The mixture A₅B₄C in a three-dimensional trap, with Gaussian forces

Five bosons A of mass 1, four bosons B of mass 1 and one particle C of mass 6 move in ℝ³, each with p²/2m + ½mx² (ħ = ω = 1). A pair at distance r has V = 0.5 exp(−r²/2.25) for AA, V = −0.5 exp(−r²/2.25) for AB, V = −2 exp(−r²/2.25) for AC, V = 0 for BB and V = 2 exp(−r²/2.25) for BC. E is the ground-state energy.

Bounds, including those on the pairs' levels, are rounded outwards (lower ones down, upper ones up); a tiny safety margin can shift even round values. The gap and percentages come from the printed numbers.

The total mass is 5 + 4 + 6 = 15. Post's identity makes H − 3/2 a sum of pair terms ½wp² + ½kr² + V, with k = mm′/15 and w = (m + m′)²/(15mm′). Bazley's projection certifies their levels.
pair | number | k | w | √(wk) | first order | level ≥
AA | 10 | 1/15 | 4/15 | 0.1333 | 0.2000 + 0.1926 | 0.3412
AB | 20 | 1/15 | 4/15 | 0.1333 | 0.2000 − 0.1926 | −0.0407
AC | 5 | 2/5 | 49/90 | 0.46667 | 0.7000 − 1.0688 | −0.5469
BB | 6 | 1/15 | 4/15 | 0.1333 | 0.2000 + 0 | 0.1999
BC | 4 | 2/5 | 49/90 | 0.46667 | 0.7000 + 1.0688 | 1.5064
So E ≥ 1.5 + 10 × 0.3412 − 20 × 0.0407 − 5 × 0.5469 + 6 × 0.1999 + 4 × 1.5064 = 8.5885.

The internal kinetic energy of A₅ and B₄ can be reshared, since any normalized mix of pᵢ − P/N, pⱼ − P′/N′ and two species' relative momentum is conjugate to r, with P and P′ their total momenta. A share s from N bosons of total mass M gives like pairs w = 4s/M, and n unlike pairs √w = Σ√(s(N − 1)²/Mn) + √((M + M′)²/15MM′n). A gives 0.056 (was 1/3) to AA, 0.358 (was 4/15) to AB and 0.586 (was 2/5) to AC; B gives 0.714 (was 1/3) to AB, 0.2 (was 4/15) to BB and 0.086 (was 2/5) to BC (0.53 s to optimize).
pair | w, rounded down | √(wk) | first order | level ≥
AA | 0.056 × 4/5 ≥ 0.044800 | 0.05465 | 0.0820 + 0.3138 | 0.2685
AB | [√(0.358 × 4/25) + √(0.714 × 9/80) + √(27/2000)]² ≥ 0.40824 | 0.1650 | 0.2475 − 0.1643 | 0.0435
AC | [√(0.586 × 16/25) + √(121/2250)]² ≥ 0.71285 | 0.5340 | 0.8010 − 0.9944 | −0.3653
BB | 0.2 × 1 ≥ 0.20000 | 0.11547 | 0.1732 + 0 | 0.1732
BC | [√(0.086 × 9/16) + √(5/72)]² ≥ 0.23373 | 0.30576 | 0.4586 + 1.2897 | 1.3727
Now E ≥ 1.5 + 10 × 0.2685 + 20 × 0.0435 − 5 × 0.3653 + 6 × 0.1732 + 4 × 1.3727 = 9.7585.

From above take exp(−½Σar²), with a = 0.0307 for AA, 0.105 for AB, 0.692 for AC, 0.0761 for BB and 0.145 for BC. A pair has ⟨r²⟩ = (3/2)R and ⟨exp(−r²/2.25)⟩ = (1 + R/2.25)^(−3/2), where R is its resistance in a network of conductances a. Modes within A have stiffness 5 × 0.0307 + 4 × 0.105 + 1 × 0.692 = 1.2655 and within B have stiffness 5 × 0.105 + 4 × 0.0761 + 1 × 0.145 = 0.9744. Energies are rounded up.
pair | R | (3/4)a(1/m + 1/m′) | (3/4)kR | ⟨V⟩ | all such pairs
AA | 2/1.2655 ≈ 1.5804 | 0.0461 | 0.0791 | 0.2252 | 3.5040
AB | (4/5)/1.2655 + (3/4)/0.9744 + 1/2.597 ≈ 1.787 | 0.1575 | 0.0894 | −0.2080 | 0.7780
AC | (4/5)/1.2655 + 1/3.9145 ≈ 0.8876 | 0.6055 | 0.2663 | −1.2145 | −1.7135
BB | 2/0.9744 ≈ 2.053 | 0.1142 | 0.1027 | 0 | 1.3014
BC | (3/4)/0.9744 + 1/1.8868 ≈ 1.2997 | 0.1269 | 0.3900 | 1.0093 | 6.1048
With the centre of mass, E ≤ 11.4747.

So 9.7585 ≤ E ≤ 11.4747. The gap 1.7162 is 10% of the trial state's Σ|⟨V⟩| = 16.5, and resharing closed 41% of Post's. Gaussians of the unrounded widths overshoot the reshared levels by totals of 0.5706 for AA, 0.1848 for AB, 0.0971 for AC, 0.0155 for BB and 0.6459 for BC, leaving 0.2023 for the trial state's extra kinetic energy and rounding. Attraction wins, as E is below the free 15.

Changing only AB gives:
V for AB | A's share to AB | Post | reshared | upper
0.5 exp(−r²/2.25) | 0.074 | 16.226 | 17.137 | 18.426
−0.25 exp(−r²/2.25) | 0.266 | 11.218 | 12.064 | 13.459
−exp(−r²/2.25) | 0.508 | 2.438 | 4.624 | 6.967